Bose–Hubbard model on the honeycomb bilayer at fixed chemical potential: moment bootstrap

Each site of the infinite honeycomb bilayer (one layer directly above the other) holds any number of bosons, n = b†b. A site has 3 in-plane bonds and 1 interlayer bond.
H = −Σ_in-plane (b_i†b_j + h.c.) − 3 Σ_interlayer (b_i†b_j + h.c.) + 15 Σ n_i(n_i − 1) − 20 Σ n_i.
Bound e, the lowest energy per site over all particle numbers.

Bounds and proved ranges are rounded outwards (lower ends down, upper ends up). Gaps come from the rounded bounds.

For a first lower bound, dropping (b_i − b_j)†(b_i − b_j) ≥ 0 from every bond leaves 15n(n − 1) − 26n on each site. For n = 0, 1, 2, … this convex function starts 0, −26, −22, 12, so e ≥ −26.

Trial states give the upper bounds −20.620 from a mean-field product with ⟨n⟩ = 1.17 and |⟨b⟩| = 0.73; −20.953 from a product of clusters of 4 sites.

The bootstrap works with the moments of a large periodic lattice's ground state, which stays a ground state when averaged over the space group, complex conjugation and the global phase. Let 1 be a neighbour of site 0 across an in-plane bond and 2 be a neighbour across an interlayer bond, and average over the choices. Then
e = −20⟨n⟩ + 15⟨b†²b²⟩ − 3⟨b₀†b₁⟩ − 3⟨b₀†b₂⟩.
Minimizing this under constraints that the ground state obeys gives a lower bound. For any operators O, the matrix ⟨O†O′⟩ is positive (positivity), and ⟨[H, O]⟩ = 0 (stationarity). As no O can lower the energy, the matrix G(O, O′) = ½⟨O†[H, O′] + O′†[H, O]⟩ is positive too (stability). For example,
G(b, b) = 20⟨n⟩ − 30⟨b†²b²⟩ + 3⟨b₀†b₁⟩ + 3⟨b₀†b₂⟩
G(b†, b†) = −20 + 40⟨n⟩ + 30⟨b†²b²⟩ − 3⟨b₀†b₁⟩ − 3⟨b₀†b₂⟩
G(n, n) = 3⟨b₀†b₁⟩ + 3⟨b₀†b₂⟩
G(b², b²) = 10⟨b†²b²⟩ − 60⟨b†³b³⟩ + 6⟨b₀†²b₀b₁⟩ + 6⟨b₀†²b₀b₂⟩
G(b†b², b†b²) = −10⟨b†²b²⟩ − 70⟨b†³b³⟩ − 30⟨b†⁴b⁴⟩ + 6⟨b₀†²b₀b₁⟩ + 6⟨b₀†²b₀b₂⟩ + 3⟨b₀†³b₀²b₁⟩ + 3⟨b₀†³b₀²b₂⟩
G(b†², b†²) = −20 + 320⟨n⟩ + 350⟨b†²b²⟩ + 60⟨b†³b³⟩ − 12⟨b₀†b₁⟩ − 12⟨b₀†b₂⟩ − 6⟨b₀†²b₀b₁⟩ − 6⟨b₀†²b₀b₂⟩
G(b, b†b²) = −10⟨b†²b²⟩ − 30⟨b†³b³⟩ + 3⟨b₀†²b₀b₁⟩ + 3⟨b₀†²b₀b₂⟩

The first rung is positivity for the operators 1, b₀², b₀³, and b, b† and n on site 0 and its 4 neighbours. Later rungs add stationarity and stability, which grow with the moments in use, and these groups of operators with their adjoints (not counting any that the first rung has):
hops (8 operators): b_i†b_j, n_j on bonds at site 0
far (48 operators): b within three steps
two-step (30 operators): b_i†b_k for two-step paths that contain site 0
cubics (42 operators): b_i, n_i b_i, n_i b_j, b_i†b_j² on the hops' bonds
pairs (17 operators): b_i², b_i b_j there
quartics (25 operators): b_i†²b_i², b_i†²b_i b_j, n_i n_j there
integers: ⟨O†(n₀ − m)(n₀ − m − 1)O′⟩ is positive, for m = 0…3 and O of degree 2 or less
Each dual certificate is checked in interval arithmetic. Its residual is controlled by a priori bounds ⟨b†ᵏbᵏ⟩ ≤ 1.9, 1.7, 0.75, 0.35, … for k = 1, 2, …, which follow from G(bᵏ, bᵏ) ≥ 0.

Each row keeps the earlier constraints. Where there was a choice, the first column shows the gap that each candidate would leave, and the best was taken. Gaps to −20.953 are relative to the size of the best trial state's hopping energy, which is 3.35.
gap if added | added | moments | largest matrix | e ≥ | gap | seconds (other candidates excluded)
– | first rung | 11 | 6 | −28.017 | 211% | 0.03
– | stationarity and stability | 18 | 6 | −28.017 | 211% | 0.02
hops 48%, far 211%, two-step 134%, cubics 66%, pairs 211%, quartics 113%, integers 151% | hops | 74 | 14 | −22.552 | 48% | 0.05
far 48%, two-step 37%, cubics 43%, pairs 46%, quartics 19%, integers 48% | quartics | 171 | 39 | −21.601 | 19% | 0.1
far 19%, two-step 15%, cubics 18%, pairs 19%, integers 18% | two-step | 337 | 69 | −21.458 | 15% | 0.5
far 15%, cubics 15%, pairs 15%, integers 15% | integers | 358 | 69 | −21.440 | 15% | 0.7
far 14%, cubics 13%, pairs 14% | cubics | 519 | 69 | −21.400 | 13% | 1
far 12%, pairs 13% | far | 871 | 69 | −21.355 | 12% | 3
– | pairs | 871 | 69 | −21.352 | 12% | 4
The last rung has 104 stationarity equations. Its gap is 40% without stability, 23%* without quartics, 17% without hops, 14% without cubics, 14% without two-step, 13% without far, 13% without integers and still 12% without stationarity or without pairs. An asterisk means that the solver stalled short of the optimum, and the entry is the best that was certified with those constraints or some of them.

Some optimal moments of the first and last rungs follow. They are uncertified, and quantities at an optimum use their unrounded values. Extremizing a moment on the last rung, with the energy held below the best trial state's, proves a range for it. A dash marks a first-rung moment that isn't in e.
moment | first rung | last rung | proved range
⟨n⟩ | 1.37 | 1.17 | 1.01 to 1.30
⟨b†²b²⟩ | 0.50 | 0.40 | 0.08 to 0.65
⟨b₀†b₁⟩ | 1.37 | 0.59 | 0.20 to 0.81
⟨b₀†b₂⟩ | 1.37 | 0.70 | 0.40 to 0.91
⟨n₀n₁⟩ | – | 1.35 | 1.01 to 1.65
⟨b†³b³⟩ | – | 0.014 | 0.0004 to 0.036
At the last optimum, G(b, b†b²)² ≤ G(b, b) G(b†b², b†b²) reads 1.26² ≤ 15.3 × 1.55. The density is strictly between 1 and 2, which excludes a Mott insulator of integer filling. In all, −21.352 ≤ e ≤ −20.953. Fitted to the last rung's moments, the operator A ≈ b₀ + 3.23n₀b₀ − 0.26 Σ_in-plane b_j − 1.05 Σ_interlayer b_j + 0.064n₀ Σ_in-plane b_j + 0.12n₀ Σ_interlayer b_j − 0.25 Σ_in-plane n_j b_j − 1.87 Σ_interlayer n_j b_j has ⟨A†A⟩ = 0.021 before rounding, against 1.2 for its first term alone, so its square is a nearly tight constraint.

With stationarity, stability, hops, quartics and two-step added, at other chemical potentials:
coefficient of Σ n | e ≥ | trial state's e | ⟨n⟩
−5 | −6.39 | −5.79 | 0.67 to 1.02
−25/2 | −13.59 | −13.24 | 0.90 to 1.09
−55/2 | −31.64 | −30.86 | 1.26 to 1.75
−35 | −44.43 | −43.28 | 1.54 to 2.00